# A lower bound from separate bonds, with squares for the couplings between them: two B–C σ bonds of the molecule CCB(C)C with its B–C5 bond stretched to 1.75 Å

The molecule C₄H₁₁B (SMILES CCB(C)C, with its heavy atoms numbered from the left), with its B–C5 bond stretched from 1.58 to 1.75 Å. Bond lengths in Å: B–C4 1.58. We keep 4 electrons in 4 atom-centred combinations of RHF/6-31G orbitals, and freeze the other 36. They are 1 = sp(B→C4), 2 = sp(C4→B), 3 = sp(B→C5), 4 = sp(C5→B). Only the Coulomb integrals (pp|qq) and the larger exchange integrals (pq|pq) are kept, and the mean field of the others is included in h.

H = Σ h_pq E_pq + ½ Σ (pq|rs) (E_pq E_rs − δ_qr E_ps), where E_pq = a†_p↑ a_q↑ + a†_p↓ a_q↓. It is defined by these rounded integrals, in millihartree, with h_pq = h_qp and (pq|rs) = (qp|rs) = (rs|pq). Any others are zero.
h11 = −1461, h22 = −1478, h33 = −1481, h44 = −1413, h12 = −416, h13 = −57, h14 = −20, h23 = −20, h24 = −49, h34 = −329
(11|11) = 663, (11|22) = 466, (11|33) = 523, (11|44) = 310, (22|22) = 794, (22|33) = 331, (22|44) = 223, (33|33) = 646, (33|44) = 430, (44|44) = 754
(13|13) = 51

Proved bounds are rounded outwards, the gaps between them come from the printed numbers, and a number after “at most” is rounded up. Means, estimates and other approximate numbers below are rounded one at a time, so a list of them can miss its exact total in the last digit, and one that shows as zero may just be small. The bounds and gains that are used to compare choices come from unrounded coefficients, so a proof with rounded ones can differ from them. Choices that are combined are tuned again together, so their gains do not simply add.

The aim is to bound the lowest energy E of 4 electrons from below, while solving nothing larger than two orbitals. Write E12 for E_pq with p = 1 and q = 2, n1 = E11, T12 = E12 + E21, d1 = n1 (n1 − 1)/2 for double occupation, and |X|² = X†X.

An exchange integral K = (pq|pq) contributes −½ K n_p n_q − 2K S_p·S_q + K P_pq to H, where S_p is the spin in orbital p and P_pq = (E_pq² + E_qp²)/2 moves a pair. Between fragments, count its first term as part of the Coulomb repulsion.

## Choosing the fragments

Keep together pairs of orbitals that form bonds in the Hartree–Fock state, and give each fragment the number of electrons that it has there, rounded:
A: orbitals 1 and 2, joined by h12 = −416, with two electrons
B: orbitals 3 and 4, joined by h34 = −329, with two electrons
Solving each bond in the mean field of the rest gives occupations near m = (0.8, 1.2, 0.8, 1.2). The potential that these put on each orbital from the other fragments is (770, 532.4, 795.2, 515.6). Measure each fragment's excess of electrons Q, and each bond's dipole D, from them:
QA = n1 + n2 − 2, QB = n3 + n4 − 2
DA = (n1 − n2)/2 + 0.2, DB = (n3 − n4)/2 + 0.2

Then, with the mean field's double counting as the constant,
H = −1254.88 + HA + HB + W − 57 T13 − 20 T14 − 20 T23 − 49 T24 − 102 S1·S3 + 51 P13
HA = −691 n1 − 945.6 n2 + 663 d1 + 794 d2 + 466 n1 n2 − 416 T12
HB = −685.8 n3 − 897.4 n4 + 646 d3 + 754 d4 + 430 n3 n4 − 329 T34
W = 340.375 QA QB + 147.75 QA DB + 126.75 QB DA + 79.5 DA DB

## A trial state

Each bond's lowest singlet comes from a 3 × 3 matrix. With the electrons created in the order of their orbitals, up before down, the fragments' states are close to
φA = 34|20⟩ + 48|↑↓⟩ − 48|↓↑⟩ + 50|02⟩, with ⟨HA⟩ ≈ −1897.1 and ⟨DA²⟩ ≈ 0.42
φB = 34|20⟩ + 50|↑↓⟩ − 50|↓↑⟩ + 50|02⟩, with ⟨HB⟩ ≈ −1702.2 and ⟨DB²⟩ ≈ 0.40
From the unrounded means, their product Φ has an energy of about −4854.0. Mixing in a little of what the couplings do to it, in amounts that are tuned numerically with the whole of H, gives
ψ = (1 − 0.04 DA DB + 0.02 E13 + 0.02 E31 + 0.01 E32 + 0.02 E42) Φ
and summing exactly over its determinants shows that E ≤ −4854.8.

## A first bound

Each T lies between −2 and 2, so the hops between fragments contribute at least −292. Each P_pq − 2 S_p·S_q is at least −1, as its two parts act on different occupations, so the exchange contributes at least −51. W has only cross terms, and since 2xy ≥ −x² − y², it becomes a sum of squares once enough of each Q² and D² is added. What is added is subtracted from that fragment's Hamiltonian. The amounts are tuned numerically. A Q² costs nothing so long as the fragment still prefers its own number of electrons, but a D² costs its mean value, so the tuning keeps those small.

Completing squares exactly, with the last Q eliminated, confirms that
W + 476 QA² + 416 QB² + 55 DA² + 59 DB² ≥ 0.
Subtract from each fragment's Hamiltonian all the terms that were added for it to complete squares, and also μQ, with μ = 0, which changes nothing as the Q add up to zero. Its lowest levels with each number of electrons, rounded down, are then these.

| fragment | 0 | 1 | 2 | 3 | 4 |
| --- | --- | --- | --- | --- | --- |
| A | −1906.2 | −1742.3 | −1920.5 | −1705.5 | −1858.4 |
| B | −1666.4 | −1566.9 | −1726.3 | −1579.4 | −1712.8 |

Adding the lowest of each gives E ≥ −1254.88 − 292 − 51 − 1920.5 − 1726.3 = −5244.68.

The lower bound is at most 389.9 below the upper bound. Evaluating each nonnegative part in ψ shows where that slack lies.

| part | slack |
| --- | --- |
| the bound on the hops | 291.5 |
| the bound on the exchange | 51.0 |
| the quadratic form | 45.8 |
| fragment A, above its lowest level | 0.8 |
| fragment B, above its lowest level | 0.8 |

## What to improve

The couplings lower the energy from Φ to ψ by only about 0.8, as they act at second order, while this bound pays for them at first order. The cure is to use squares whose large part gives zero on Φ.

For the hops, it may help to use each bond's bonding and antibonding orbitals, which are nearly full and nearly empty unless the bond is stretched. Name them after the bond, with a star for antibonding. Before normalizing, simple ones are
A = (3, 4) and A* = (4, −3) on orbitals 1 and 2, with ⟨nA*⟩ ≈ 0.02 in φA
B = (3, 4) and B* = (4, −3) on orbitals 3 and 4, with ⟨nB*⟩ ≈ 0.02 in φB
Between the normalized orbitals, the hops are
−71.08 T(A, B) − 9.44 T(A, B*) − 9.44 T(A*, B) − 34.92 T(A*, B*)

With the best coefficients, better squares would gain this much (computed, not proved).

| better squares for | gain |
| --- | --- |
| the hops as they stand | 177.9 |
| the hops in terms of bonding and antibonding orbitals | 281.0 |
| the exchange | 43.4 |
| the dipoles | 44.0 |

Combined with the exchange and the dipoles, the two ways of treating the hops would gain about 290.9 and 373.4 in all, when tuned together. Treat the hops in terms of bonding and antibonding orbitals, the exchange and the dipoles.

Besides rounding, two things can make a proof fall short: its tuning leaves safety margins, and it doesn't split a coupling between two fragments if either unrounded part would be under a fifth of it.

## Squares for the hops that Pauli's principle blocks

A hop τ T between two nearly full orbitals p and q can hardly act. Summing over spin, |α a_p† − τ a_q†|²/α = τ T_pq + α (2 − n_p) + (τ²/α)(2 − n_q), in which both new terms nearly vanish on Φ. Between two nearly empty orbitals, use |α a_p + τ a_q|²/α in the same way. With α tuned, and rounding up,
−71.08 T(A, B) + 80.7(2 − nA) + 62.7(2 − nB) ≥ 0
−34.92 T(A*, B*) + 40.1 nA* + 30.5 nB* ≥ 0

## Squares for the charge transfer

Let [Q > 0] and [Q < 0] project on too many and too few electrons in the fragment of orbital p. Removing an electron from p either starts from Q > 0 or ends at Q < 0, so, summing over spin,
|α a_p [Q > 0] + τ a_q|²/α + |α′ a_p† [Q < 0] − τ a_q†|²/α′ = τ T_pq + α n_p [Q > 0] + (τ²/α) n_q + α′ (2 − n_p) [Q < 0] + (τ²/α′)(2 − n_q).
The terms with α and α′ act only on ionized fragments, whose levels have room to come down. A hop's coefficient can be split into a part τ for each of its ends, to use the room in both fragments. With tuned values, and rounding up,
−2.28 T(A, B*) + 8.1 nA [QA > 0] + 0.7 nB* + 58(2 − nA) [QA < 0] + 0.1(2 − nB*) ≥ 0
−7.16 T(A, B*) + 174 nB* [QB > 0] + 0.3 nA + 29(2 − nB*) [QB < 0] + 1.8(2 − nA) ≥ 0
−7.2 T(A*, B) + 189 nA* [QA > 0] + 0.3 nB + 31(2 − nA*) [QA < 0] + 1.7(2 − nB) ≥ 0
−2.24 T(A*, B) + 5.9 nB [QB > 0] + 0.9 nA* + 62(2 − nB) [QB < 0] + 0.1(2 − nA*) ≥ 0

## Squares for the exchange

The spin S_p of one orbital in a bond turns the bond's singlet into its triplet. So does the anti-Hermitian spin current S_pq − S_qp, where S_pq = ½ a_p† σ a_q with σ the Pauli matrices. A combination Y of the two annihilates the singlet if, apart from its sign, the current's coefficient is the covalent amplitude divided by the sum of the ionic ones. Rounding that gives
Y1 = S1 − 0.57(S12 − S21)
Y3 = S3 − 0.6(S34 − S43)

For a spin S_r in another fragment, summing over components, |α Y_p + ½ τ S_r|²/α = τ S_p·S_r + α |Y_p|² + (τ²/4α) S_r², and α can grow until an excited level of p's fragment comes down to its ground state. With tuned values, and rounding up,
−62 S1·S3 + 346|Y1|² + 2.8 S3² ≥ 0
−40 S1·S3 + 215|Y3|² + 1.9 S1² ≥ 0

Removing a pair from orbital p, with b_p = a_p↓ a_p↑, either starts from Q > 0 in its fragment or ends at Q < −1. With brackets for the projectors on these, and e_p = 1 − n_p + d_p for an empty orbital, the squares |α b_p [Q > 0] + τ b_q|²/α + |α′ b_p† [Q < −1] + τ b_q†|²/α′ give, after rounding up,
35 P13 + 298 d1 [QA > 0] + 4.2 d3 + 447 e1 [QA < −1] + 2.8 e3 ≥ 0
16 P13 + 138 d3 [QB > 0] + 1.9 d1 + 226 e3 [QB < −1] + 1.2 e1 ≥ 0

## Squares for the dispersion

Give half of each product of two dipoles to each of its bonds. The terms of W with a dipole are then Σ D V, where the fields are
VA = 126.75 QB + 39.75 DB
VB = 147.75 QA + 39.75 DA
D doesn't vanish on a bond's state φ, but the anti-Hermitian current E_pq − E_qp excites φ in nearly the same way. So R = D + y (E_pq − E_qp) nearly annihilates it, when y minimizes the length of Rφ:
RA = DA − 0.43(E12 − E21), with ⟨|RA|²⟩ ≈ 0.002 in φA
RB = DB − 0.41(E34 − E43), with ⟨|RB|²⟩ ≈ 0.003 in φB
The current drops out of the cross term of the square w |R + V/2w|² = w |R|² + D V + V²/4w, because it commutes with V. That replaces D V by −V²/4w, a polarization energy, and subtracts w |R|² from the bond's Hamiltonian. So w can grow until that brings one of the bond's other levels down to φ. Tuning all the coefficients together gives w = 165 for A and w = 164 for B. What is left of W is its terms with two Q, which we call W′.

## The improved bound

Completing squares exactly, with the last Q eliminated, confirms that
W′ − VA²/660 − VB²/656 + 249 QA² + 264 QB² + 4 DA² + 4 DB² ≥ 0.
Subtract from each fragment's Hamiltonian all the terms that were added for it to complete squares, and also μQ, with μ = −49, which changes nothing as the Q add up to zero. Its lowest levels with each number of electrons, rounded down, are then these.

| fragment | 0 | 1 | 2 | 3 | 4 |
| --- | --- | --- | --- | --- | --- |
| A | −1892.2 | −1826.9 | −1905.0 | −1899.1 | −1633.7 |
| B | −1700.6 | −1677.8 | −1711.6 | −1705.8 | −1576.2 |

Adding the lowest of each gives E ≥ −1254.88 − 1905 − 1711.6 = −4871.48.

The lower bound is at most 16.7 below the upper bound. Evaluating each nonnegative part in ψ shows where that slack lies.

| part | slack |
| --- | --- |
| the squares for T(A, B) | 3.2 |
| the squares for T(A, B*) | 0.7 |
| the squares for T(A*, B) | 0.5 |
| the squares for T(A*, B*) | 1.3 |
| the squares for S1·S3 | 2.0 |
| the squares for P13 | 2.0 |
| the square with RA | 0.9 |
| the square with RB | 1.1 |
| the quadratic form | 1.3 |
| fragment A, above its lowest level | 1.7 |
| fragment B, above its lowest level | 1.8 |
| rounding of the total and of the rows above | 0.2 |

## Result

So, rounding outwards, −4871.5 ≤ E ≤ −4854.8 is proved for this Hamiltonian. The window is 16.7 millihartree wide. Diagonalizing in floating point gives E ≈ −4855.5, which isn't part of the proof.

# The same method for two B–C σ bonds of the molecule CCB(C)C with its B–C5 bond stretched to 2.05 Å

The molecule C₄H₁₁B (SMILES CCB(C)C, with its heavy atoms numbered from the left), with its B–C5 bond stretched from 1.58 to 2.05 Å. Bond lengths in Å: B–C4 1.58. We keep 4 electrons in 4 atom-centred combinations of RHF/6-31G orbitals, and freeze the other 36. They are 1 = sp(B→C4), 2 = sp(C4→B), 3 = sp(B→C5), 4 = sp(C5→B). Only the Coulomb integrals (pp|qq) and the larger exchange integrals (pq|pq) are kept, and the mean field of the others is included in h.

H = Σ h_pq E_pq + ½ Σ (pq|rs) (E_pq E_rs − δ_qr E_ps), where E_pq = a†_p↑ a_q↑ + a†_p↓ a_q↓. It is defined by these rounded integrals, in millihartree, with h_pq = h_qp and (pq|rs) = (qp|rs) = (rs|pq). Any others are zero.
h11 = −1422, h22 = −1457, h33 = −1436, h44 = −1292, h12 = −413, h13 = −65, h14 = −13, h23 = −10, h24 = −33, h34 = −222
(11|11) = 661, (11|22) = 466, (11|33) = 501, (11|44) = 272, (22|22) = 794, (22|33) = 321, (22|44) = 203, (33|33) = 610, (33|44) = 377, (44|44) = 695
(13|13) = 47

The aim is to bound the lowest energy E of 4 electrons from below, while solving nothing larger than two orbitals.

## Choosing the fragments

Keep together pairs of orbitals that form bonds in the Hartree–Fock state, and give each fragment the number of electrons that it has there, rounded:
A: orbitals 1 and 2, joined by h12 = −413, with two electrons
B: orbitals 3 and 4, joined by h34 = −222, with two electrons
Solving each bond in the mean field of the rest gives occupations near m = (0.8, 1.2, 0.9, 1.1). The potential that these put on each orbital from the other fragments is (728.95, 512.2, 767.2, 461.2). Measure each fragment's excess of electrons Q, and each bond's dipole D, from them:
QA = n1 + n2 − 2, QB = n3 + n4 − 2
DA = (n1 − n2)/2 + 0.2, DB = (n3 − n4)/2 + 0.1

Then, with the mean field's double counting as the constant,
H = −1197.8 + HA + HB + W − 65 T13 − 13 T14 − 10 T23 − 33 T24 − 94 S1·S3 + 47 P13
HA = −693.05 n1 − 944.8 n2 + 661 d1 + 794 d2 + 466 n1 n2 − 413 T12
HB = −668.8 n3 − 830.8 n4 + 610 d3 + 695 d4 + 377 n3 n4 − 222 T34
W = 318.375 QA QB + 161.75 QA DB + 112.75 QB DA + 87.5 DA DB

## A trial state

Each bond's lowest singlet comes from a 3 × 3 matrix. With the electrons created in the order of their orbitals, up before down, the fragments' states are close to
φA = 34|20⟩ + 48|↑↓⟩ − 48|↓↑⟩ + 50|02⟩, with ⟨HA⟩ ≈ −1892.3 and ⟨DA²⟩ ≈ 0.42
φB = 30|20⟩ + 50|↑↓⟩ − 50|↓↑⟩ + 45|02⟩, with ⟨HB⟩ ≈ −1458.1 and ⟨DB²⟩ ≈ 0.35
From the unrounded means, their product Φ has an energy of about −4548.3. Mixing in a little of what the couplings do to it, in amounts that are tuned numerically with the whole of H, gives
ψ = (1 − 0.05 DA DB + 0.04 E13 + 0.04 E31 + 0.02 E32 + 0.02 E42) Φ
and summing exactly over its determinants shows that E ≤ −4550.7.

## A first bound

Each T lies between −2 and 2, so the hops between fragments contribute at least −242. Each P_pq − 2 S_p·S_q is at least −1, as its two parts act on different occupations, so the exchange contributes at least −47.

Completing squares exactly, with the last Q eliminated, confirms that
W + 466 QA² + 330 QB² + 58 DA² + 71 DB² ≥ 0.
Subtract from each fragment's Hamiltonian all the terms that were added for it to complete squares, and also μQ, with μ = −18, which changes nothing as the Q add up to zero. Its lowest levels with each number of electrons, rounded down, are then these.

| fragment | 0 | 1 | 2 | 3 | 4 |
| --- | --- | --- | --- | --- | --- |
| A | −1902.4 | −1748.3 | −1917.0 | −1677.9 | −1787.1 |
| B | −1356.8 | −1350.3 | −1484.4 | −1397.6 | −1471.0 |

Adding the lowest of each gives E ≥ −1197.8 − 242 − 47 − 1917 − 1484.4 = −4888.2.

The lower bound is at most 337.5 below the upper bound.

| part | slack |
| --- | --- |
| the bound on the hops | 238.9 |
| the bound on the exchange | 47.0 |
| the quadratic form | 48.5 |
| fragment A, above its lowest level | 1.2 |
| fragment B, above its lowest level | 1.8 |
| rounding of the total and of the rows above | 0.1 |

## What to improve

The couplings lower the energy from Φ to ψ by only about 2.4, as they act at second order, while this bound pays for them at first order.

For the hops, it may help to use each bond's bonding and antibonding orbitals, which are nearly full and nearly empty unless the bond is stretched. Before normalizing, simple ones are
A = (3, 4) and A* = (4, −3) on orbitals 1 and 2, with ⟨nA*⟩ ≈ 0.02 in φA
B = (3, 4) and B* = (4, −3) on orbitals 3 and 4, with ⟨nB*⟩ ≈ 0.05 in φB
Between the normalized orbitals, the hops are
−55.56 T(A, B) − 17.08 T(A, B*) − 20.08 T(A*, B) − 42.44 T(A*, B*)

With the best coefficients, better squares would gain this much (computed, not proved).

| better squares for | gain |
| --- | --- |
| the hops as they stand | 146.6 |
| the hops in terms of bonding and antibonding orbitals | 223.0 |
| the exchange | 39.7 |
| the dipoles | 46.2 |

Combined with the exchange and the dipoles, the two ways of treating the hops would gain about 257.2 and 315.6 in all, when tuned together. Treat the hops in terms of bonding and antibonding orbitals, the exchange and the dipoles.

## Squares for the hops that Pauli's principle blocks

With α tuned, and rounding up,
−55.56 T(A, B) + 68.6(2 − nA) + 45(2 − nB) ≥ 0
−42.44 T(A*, B*) + 55.4 nA* + 32.6 nB* ≥ 0

## Squares for the charge transfer

With tuned values, and rounding up,
−7.6 T(A, B*) + 29 nA [QA > 0] + 2 nB* + 110(2 − nA) [QA < 0] + 0.6(2 − nB*) ≥ 0
−9.48 T(A, B*) + 158 nB* [QB > 0] + 0.6 nA + 26(2 − nB*) [QB < 0] + 3.5(2 − nA) ≥ 0
−20.08 T(A*, B) + 302 nA* [QA > 0] + 1.4 nB + 52(2 − nA*) [QA < 0] + 7.8(2 − nB) ≥ 0

## Squares for the exchange

The spin S_p of one orbital in a bond turns the bond's singlet into its triplet. So does the anti-Hermitian spin current S_pq − S_qp, where S_pq = ½ a_p† σ a_q with σ the Pauli matrices. A combination Y of the two annihilates the singlet if, apart from its sign, the current's coefficient is the covalent amplitude divided by the sum of the ionic ones. Rounding that gives
Y1 = S1 − 0.57(S12 − S21)

With tuned values, and rounding up,
−94 S1·S3 + 361|Y1|² + 6.2 S3² ≥ 0

Removing a pair from orbital p, with b_p = a_p↓ a_p↑, either starts from Q > 0 in its fragment or ends at Q < −1. With brackets for the projectors on these, and e_p = 1 − n_p + d_p for an empty orbital, the squares |α b_p [Q > 0] + τ b_q|²/α + |α′ b_p† [Q < −1] + τ b_q†|²/α′ give
47 P13 + 214 d1 [QA > 0] + 10.4 d3 + 509 e1 [QA < −1] + 4.4 e3 ≥ 0

## Squares for the dispersion

The terms of W with a dipole are then Σ D V, where the fields are
VA = 112.75 QB + 43.75 DB
VB = 161.75 QA + 43.75 DA
D doesn't vanish on a bond's state φ, but the anti-Hermitian current E_pq − E_qp excites φ in nearly the same way. So R = D + y (E_pq − E_qp) nearly annihilates it, when y minimizes the length of Rφ:
RA = DA − 0.43(E12 − E21), with ⟨|RA|²⟩ ≈ 0.002 in φA
RB = DB − 0.37(E34 − E43), with ⟨|RB|²⟩ ≈ 0.004 in φB
Tuning all the coefficients together gives w = 151 for A and w = 217 for B.

## The improved bound

Completing squares exactly, with the last Q eliminated, confirms that
W′ − VA²/604 − VB²/868 + 175 QA² + 268 QB² + 4 DA² + 6 DB² ≥ 0.
Subtract from each fragment's Hamiltonian all the terms that were added for it to complete squares, and also μQ, with μ = −100, which changes nothing as the Q add up to zero. Its lowest levels with each number of electrons, rounded down, are then these.

| fragment | 0 | 1 | 2 | 3 | 4 |
| --- | --- | --- | --- | --- | --- |
| A | −1883.4 | −1893.6 | −1899.4 | −1894.0 | −1450.9 |
| B | −1437.5 | −1471.0 | −1475.7 | −1456.3 | −1458.9 |

Adding the lowest of each gives E ≥ −1197.8 − 1899.4 − 1475.7 = −4572.9.

The lower bound is at most 22.2 below the upper bound.

| part | slack |
| --- | --- |
| the squares for T(A, B) | 4.1 |
| the squares for T(A, B*) | 1.5 |
| the squares for T(A*, B) | 1.9 |
| the squares for T(A*, B*) | 2.3 |
| the squares for S1·S3 | 3.0 |
| the squares for P13 | 2.4 |
| the square with RA | 0.9 |
| the square with RB | 1.2 |
| the quadratic form | 1.9 |
| fragment A, above its lowest level | 1.9 |
| fragment B, above its lowest level | 1.2 |
| rounding of the total and of the rows above | −0.1 |

## Result

So −4572.9 ≤ E ≤ −4550.7 is proved for this Hamiltonian. The window is 22.2 millihartree wide. Diagonalizing in floating point gives E ≈ −4551.4, which isn't part of the proof.

# The same method for two B–C σ bonds of the molecule CCB(C)C with its B–C5 bond stretched to 2.75 Å

The molecule C₄H₁₁B (SMILES CCB(C)C, with its heavy atoms numbered from the left), with its B–C5 bond stretched from 1.58 to 2.75 Å. Bond lengths in Å: B–C4 1.58. We keep 4 electrons in 4 atom-centred combinations of RHF/6-31G orbitals, and freeze the other 36. They are 1 = sp(B→C4), 2 = sp(C4→B), 3 = sp(B→C5), 4 = sp(C5→B). Only the Coulomb integrals (pp|qq) and the larger exchange integrals (pq|pq) are kept, and the mean field of the others is included in h.

H = Σ h_pq E_pq + ½ Σ (pq|rs) (E_pq E_rs − δ_qr E_ps), where E_pq = a†_p↑ a_q↑ + a†_p↓ a_q↓. It is defined by these rounded integrals, in millihartree, with h_pq = h_qp and (pq|rs) = (qp|rs) = (rs|pq). Any others are zero.
h11 = −1357, h22 = −1420, h33 = −1313, h44 = −1092, h12 = −413, h13 = −72, h14 = −2, h23 = 9, h24 = −14, h34 = −106
(11|11) = 660, (11|22) = 466, (11|33) = 470, (11|44) = 214, (22|22) = 795, (22|33) = 309, (22|44) = 170, (33|33) = 544, (33|44) = 288, (44|44) = 608
(13|13) = 44

The aim is to bound the lowest energy E of 4 electrons from below, while solving nothing larger than two orbitals.

## Choosing the fragments

Keep together pairs of orbitals that form bonds in the Hartree–Fock state, and give each fragment the number of electrons that it has there, rounded:
A: orbitals 1 and 2, joined by h12 = −413, with two electrons
B: orbitals 3 and 4, joined by h34 = −106, with two electrons
Solving each bond in the mean field of the rest gives occupations near m = (0.9, 1.1, 0.9, 1.1). The potential that these put on each orbital from the other fragments is (638.6, 465.1, 743.1, 379.6). Measure each fragment's excess of electrons Q, and each bond's dipole D, from them:
QA = n1 + n2 − 2, QB = n3 + n4 − 2
DA = (n1 − n2)/2 + 0.1, DB = (n3 − n4)/2 + 0.1

Then, with the mean field's double counting as the constant,
H = −1086.35 + HA + HB + W − 72 T13 − 2 T14 + 9 T23 − 14 T24 − 88 S1·S3 + 44 P13
HA = −718.4 n1 − 954.9 n2 + 660 d1 + 795 d2 + 466 n1 n2 − 413 T12
HB = −569.9 n3 − 712.4 n4 + 544 d3 + 608 d4 + 288 n3 n4 − 106 T34
W = 285.25 QA QB + 186.5 QA DB + 91.5 QB DA + 95 DA DB

## A trial state

Each bond's lowest singlet comes from a 3 × 3 matrix. With the electrons created in the order of their orbitals, up before down, the fragments' states are close to
φA = 35|20⟩ + 49|↑↓⟩ − 49|↓↑⟩ + 50|02⟩, with ⟨HA⟩ ≈ −1925.3 and ⟨DA²⟩ ≈ 0.42
φB = 21|20⟩ + 50|↑↓⟩ − 50|↓↑⟩ + 35|02⟩, with ⟨HB⟩ ≈ −1113.4 and ⟨DB²⟩ ≈ 0.24
From the unrounded means, their product Φ has an energy of about −4124.9. Mixing in a little of what the couplings do to it, in amounts that are tuned numerically with the whole of H, gives
ψ = (1 − 0.06 DA DB + 0.07 E13 − 0.04 E23 + 0.05 E31 + 0.03 E32 + 0.02 E42) Φ
and summing exactly over its determinants shows that E ≤ −4130.9.

## A first bound

Each T lies between −2 and 2, so the hops between fragments contribute at least −194. Each P_pq − 2 S_p·S_q is at least −1, as its two parts act on different occupations, so the exchange contributes at least −44.

Completing squares exactly, with the last Q eliminated, confirms that
W + 465 QA² + 234 QB² + 54 DA² + 91 DB² ≥ 0.
Subtract from each fragment's Hamiltonian all the terms that were added for it to complete squares, and also μQ, with μ = −37, which changes nothing as the Q add up to zero. Its lowest levels with each number of electrons, rounded down, are then these.

| fragment | 0 | 1 | 2 | 3 | 4 |
| --- | --- | --- | --- | --- | --- |
| A | −1934.6 | −1780.9 | −1948.3 | −1708.0 | −1814.2 |
| B | −1011.0 | −1058.7 | −1138.1 | −1102.4 | −1123.6 |

Adding the lowest of each gives E ≥ −1086.35 − 194 − 44 − 1948.3 − 1138.1 = −4410.75.

The lower bound is at most 279.9 below the upper bound.

| part | slack |
| --- | --- |
| the bound on the hops | 183.5 |
| the bound on the exchange | 44.2 |
| the quadratic form | 45.6 |
| fragment A, above its lowest level | 2.5 |
| fragment B, above its lowest level | 3.9 |
| rounding of the total and of the rows above | 0.2 |

## What to improve

The couplings lower the energy from Φ to ψ by only about 6.0, as they act at second order, while this bound pays for them at first order.

For the hops, it may help to use each bond's bonding and antibonding orbitals, which are nearly full and nearly empty unless the bond is stretched. Before normalizing, simple ones are
A = (3, 4) and A* = (4, −3) on orbitals 1 and 2, with ⟨nA*⟩ ≈ 0.02 in φA
B = (1, 1) and B* = (1, −1) on orbitals 3 and 4, with ⟨nB*⟩ ≈ 0.16 in φB
Between the normalized orbitals, the hops are
−(242/√50) T(A, B) − (118/√50) T(A, B*) − (281/√50) T(A*, B) − (349/√50) T(A*, B*)

With the best coefficients, better squares would gain this much (computed, not proved).

| better squares for | gain |
| --- | --- |
| the hops as they stand | 115.3 |
| the hops in terms of bonding and antibonding orbitals | 158.8 |
| the exchange | 36.5 |
| the dipoles | 41.6 |

Combined with the exchange and the dipoles, the two ways of treating the hops would gain about 213.6 and 242.4 in all, when tuned together. Treat the hops in terms of bonding and antibonding orbitals, the exchange and the dipoles.

## Squares for the hops that Pauli's principle blocks

With α tuned, and rounding up,
−(242/√50) T(A, B) + 76.6(2 − nA) + 15.3(2 − nB) ≥ 0
−(349/√50) T(A*, B*) + 105 nA* + 23.3 nB* ≥ 0

Bond B doesn't fit that premise well: 2 − nB and nB* both have a mean of about 0.16 in Φ, so its terms don't nearly vanish, and its squares, though still valid, can leave more slack.

## Squares for the charge transfer

With tuned values, and rounding up,
−(37/√50) T(A, B*) + 12 nA [QA > 0] + 2.3 nB* + 47(2 − nA) [QA < 0] + 0.6(2 − nB*) ≥ 0
−(81/√50) T(A, B*) + 84 nB* [QB > 0] + 1.6 nA + 13(2 − nB*) [QB < 0] + 10.1(2 − nA) ≥ 0
−(218/√50) T(A*, B) + 244 nA* [QA > 0] + 3.9 nB + 92(2 − nA*) [QA < 0] + 10.4(2 − nB) ≥ 0
−(63/√50) T(A*, B) + 12 nB [QB > 0] + 6.7 nA* + 62(2 − nB) [QB < 0] + 1.3(2 − nA*) ≥ 0

## Squares for the exchange

The spin S_p of one orbital in a bond turns the bond's singlet into its triplet. So does the anti-Hermitian spin current S_pq − S_qp, where S_pq = ½ a_p† σ a_q with σ the Pauli matrices. A combination Y of the two annihilates the singlet if, apart from its sign, the current's coefficient is the covalent amplitude divided by the sum of the ionic ones. Rounding that gives
Y1 = S1 − 0.58(S12 − S21)

With tuned values, and rounding up,
−88 S1·S3 + 230|Y1|² + 8.5 S3² ≥ 0

Removing a pair from orbital p, with b_p = a_p↓ a_p↑, either starts from Q > 0 in its fragment or ends at Q < −1. With brackets for the projectors on these, and e_p = 1 − n_p + d_p for an empty orbital, the squares |α b_p [Q > 0] + τ b_q|²/α + |α′ b_p† [Q < −1] + τ b_q†|²/α′ give
44 P13 + 99.8 d1 [QA > 0] + 19.4 d3 + 360 e1 [QA < −1] + 5.4 e3 ≥ 0

## Squares for the dispersion

The terms of W with a dipole are then Σ D V, where the fields are
VA = 91.5 QB + 47.5 DB
VB = 186.5 QA + 47.5 DA
D doesn't vanish on a bond's state φ, but the anti-Hermitian current E_pq − E_qp excites φ in nearly the same way. So R = D + y (E_pq − E_qp) nearly annihilates it, when y minimizes the length of Rφ:
RA = DA − 0.42(E12 − E21), with ⟨|RA|²⟩ ≈ 0.003 in φA
RB = DB − 0.27(E34 − E43), with ⟨|RB|²⟩ ≈ 0.006 in φB
Tuning all the coefficients together gives w = 249 for A and w = 170 for B.

## The improved bound

Completing squares exactly, with the last Q eliminated, confirms that
W′ − VA²/996 − VB²/680 + 244 QA² + 145 QB² + 9 DA² + 5 DB² ≥ 0.
Subtract from each fragment's Hamiltonian all the terms that were added for it to complete squares, and also μQ, with μ = −66, which changes nothing as the Q add up to zero. Its lowest levels with each number of electrons, rounded down, are then these.

| fragment | 0 | 1 | 2 | 3 | 4 |
| --- | --- | --- | --- | --- | --- |
| A | −1924.6 | −1936.1 | −1940.5 | −1935.1 | −1712.6 |
| B | −921.8 | −1137.3 | −1142.1 | −1137.9 | −980.8 |

Adding the lowest of each gives E ≥ −1086.35 − 1940.5 − 1142.1 = −4168.95.

The lower bound is at most 38.1 below the upper bound.

| part | slack |
| --- | --- |
| the squares for T(A, B) | 4.0 |
| the squares for T(A, B*) | 3.5 |
| the squares for T(A*, B) | 6.2 |
| the squares for T(A*, B*) | 5.9 |
| the squares for S1·S3 | 5.2 |
| the squares for P13 | 2.7 |
| the square with RA | 1.0 |
| the square with RB | 2.0 |
| the quadratic form | 3.3 |
| fragment A, above its lowest level | 1.1 |
| fragment B, above its lowest level | 3.2 |

## Result

So, rounding outwards, −4169.0 ≤ E ≤ −4130.9 is proved for this Hamiltonian. The window is 38.1 millihartree wide. Diagonalizing in floating point gives E ≈ −4131.6, which isn't part of the proof.